Casimir bounds for a Heisenberg magnet on a graph of six sites and ten bonds

Site i has spin sᵢ and spin vector Sᵢ (ħ = 1). Enclose the lowest eigenvalue E₀ of
  (a) H = 2S₁·S₂ + 2S₁·S₃ − S₂·S₃ + 3S₂·S₄ + 3S₂·S₅ + 3S₃·S₄ + 3S₃·S₅ − S₄·S₅ + 2S₄·S₆ + 2S₅·S₆, with all spins 1
  (b) H = 2S₁·S₂ + 2S₁·S₃ + S₂·S₃ + S₂·S₄ + S₂·S₅ + S₃·S₄ + S₃·S₅ + S₄·S₅ + 2S₄·S₆ + 2S₅·S₆, with all spins 1/2
  (c) H = S₁·S₂ + S₁·S₃ − S₂·S₃ + 2S₂·S₄ + 2S₂·S₅ + 2S₃·S₄ + 2S₃·S₅ − S₄·S₅ + S₄·S₆ + S₅·S₆, with all spins 1

Bounds are rounded outwards (lower ones down, upper ones up). Percentages come from the rounded numbers as printed.

(a) Giving each term its own lowest eigenvalue, E₀ ≥ −42. Larger blocks can do better, and the addition of angular momenta solves some of them.

If the spins of two groups of sites add up to p ≥ q, the scalar product of their spin vectors is at least −q(p + 1). Allowing stars (a site with some of its neighbours), write H as the sum of the left sides in
  −S₂·S₃ ≥ −1
  −S₄·S₅ ≥ −1
  S₁·(S₂ + S₃) ≥ −1·3 = −3
  S₂·(S₁ + S₄ + S₅) ≥ −1·4 = −4
  S₃·(S₁ + S₄ + S₅) ≥ −4
  2S₄·(S₂ + S₃ + S₆) ≥ −2·1·4 = −8
  2S₅·(S₂ + S₃ + S₆) ≥ −8
The shared terms add up: 1 + 1 = 2 for S₁·S₂, S₁·S₃; 1 + 2 = 3 for S₂·S₄, S₂·S₅, S₃·S₄, S₃·S₅. So E₀ ≥ −29. Allowing fully connected groups gains nothing. Allowing bipartite blocks (two groups with every bond between them) gains nothing.

For an upper bound, take the state with
  S₁ + S₄ + S₅ (spin 3) and S₂ + S₃ + S₆ (spin 3) coupled to spin 0, with scalar product −12
In a group of sites at its largest spin p, Sᵢ acts as sᵢ/p times the group's spin, and an inner bond gives sᵢsⱼ. This gives ⟨H⟩ = 2·(−4/3) + 2·(−4/3) − 1 + 3·(−4/3) + 3·(−4/3) + 3·(−4/3) + 3·(−4/3) − 1 + 2·(−4/3) + 2·(−4/3) = −86/3 ≤ −28.6666.

Hence −29 ≤ E₀ ≤ −28.6666, a gap of 1.2% of the trial energy's depth below the spectrum's mean (at 0). Numerically (uncertified) E₀ ≈ −28.7242, so the lower bound has 83% of the slack.

(b) Term by term, E₀ ≥ −21/2.

Allowing stars, write H as the sum of the left sides in
  (3/2)S₁·(S₂ + S₃) ≥ −(3/2)·(1/2)·2 = −3/2
  (1/2)S₂·(S₁ + S₃ + S₄ + S₅) ≥ −(1/2)·(1/2)·3 = −3/4
  (1/2)S₃·(S₁ + S₂ + S₄ + S₅) ≥ −3/4
  (1/2)S₄·(S₂ + S₃ + S₅ + S₆) ≥ −3/4
  (1/2)S₅·(S₂ + S₃ + S₄ + S₆) ≥ −3/4
  (3/2)S₆·(S₄ + S₅) ≥ −3/2
Here 3/2 + 1/2 = 2 for S₁·S₂, S₁·S₃; 1/2 + 1/2 = 1 for S₂·S₃, S₂·S₄, S₂·S₅, S₃·S₄, S₃·S₅, S₄·S₅; 1/2 + 3/2 = 2 for S₄·S₆, S₅·S₆. So E₀ ≥ −6.

Over all pairs of a group with total spin S, Σ Sᵢ·Sⱼ = [S(S+1) − Σ sᵢ(sᵢ+1)]/2. Allowing fully connected groups, write H as the sum of the left sides in
  S₂·(S₁ + S₄ + S₅) ≥ −(1/2)·(5/2) = −5/4
  S₃·(S₁ + S₄ + S₅) ≥ −5/4
  S₆·(S₄ + S₅) ≥ −(1/2)·2 = −1
  S₁·S₂ + S₁·S₃ + S₂·S₃ ≥ (3/4 − 3·(3/4))/2 = −3/4
  S₄·S₅ + S₄·S₆ + S₅·S₆ ≥ −3/4
Here 1 + 1 = 2 for S₁·S₂, S₁·S₃, S₄·S₆, S₅·S₆. So E₀ ≥ −5. Allowing bipartite blocks gains nothing.

For an upper bound, take 2a + 2b − c, where a = (1,2)(3,4)(5,6), b = (1,3)(2,5)(4,6), c = (1,6)(2,3)(4,5) are products of singlets (↑↓ − ↓↑)/√2. Between two of them, Sᵢ·Sⱼ is −3/4 or 3/4 times the overlap if their bonds link i to j in an odd or even number of steps, and otherwise 0. So
  ⟨a|H|a⟩ = (3/4)(−2 − 1 − 2) = −15/4
  ⟨a|b⟩ = 1/4, ⟨a|H|b⟩ = (3/16)(−2 − 2 + 1 − 1 − 1 − 1 − 1 + 1 − 2 − 2) = −15/8
  ⟨a|c⟩ = 1/4, ⟨a|H|c⟩ = (3/16)(−2 + 2 − 1 + 1 − 1 − 1 + 1 − 1 + 2 − 2) = −3/8
  ⟨b|H|b⟩ = (3/4)(−2 − 1 − 2) = −15/4
  ⟨b|c⟩ = 1/4, ⟨b|H|c⟩ = (3/16)(2 − 2 − 1 + 1 − 1 − 1 + 1 − 1 − 2 + 2) = −3/8
  ⟨c|H|c⟩ = (3/4)(−1 − 1) = −3/2
and ⟨H⟩ = [4·(−15/4) + 8·(−15/8) − 4·(−3/8) + 4·(−15/4) − 4·(−3/8) − 3/2]/[4 + 8·(1/4) − 4·(1/4) + 4 − 4·(1/4) + 1] = −29/6 ≤ −4.8333.

Hence −5 ≤ E₀ ≤ −4.8333, a gap of 3.4% of the trial energy's depth below the spectrum's mean (at 0). Numerically E₀ ≈ −4.8723, so the lower bound has 77% of the slack.

(c) Term by term, E₀ ≥ −26.

Allowing stars, write H as the sum of the left sides in
  −S₂·S₃ ≥ −1
  −S₄·S₅ ≥ −1
  S₂·(S₁ + S₄ + S₅) ≥ −1·4 = −4
  S₃·(S₁ + S₄ + S₅) ≥ −4
  S₄·(S₂ + S₃ + S₆) ≥ −4
  S₅·(S₂ + S₃ + S₆) ≥ −4
Here 1 + 1 = 2 for S₂·S₄, S₂·S₅, S₃·S₄, S₃·S₅. So E₀ ≥ −18.

For an upper bound, take the state with
  S₂ + S₃ + S₆ (spin 3) and S₁ + S₄ + S₅ (spin 3) coupled to spin 0, with scalar product −12
This gives ⟨H⟩ = −4/3 − 4/3 − 1 + 2·(−4/3) + 2·(−4/3) + 2·(−4/3) + 2·(−4/3) − 1 − 4/3 − 4/3 = −18. The bounds meet, so E₀ = −18.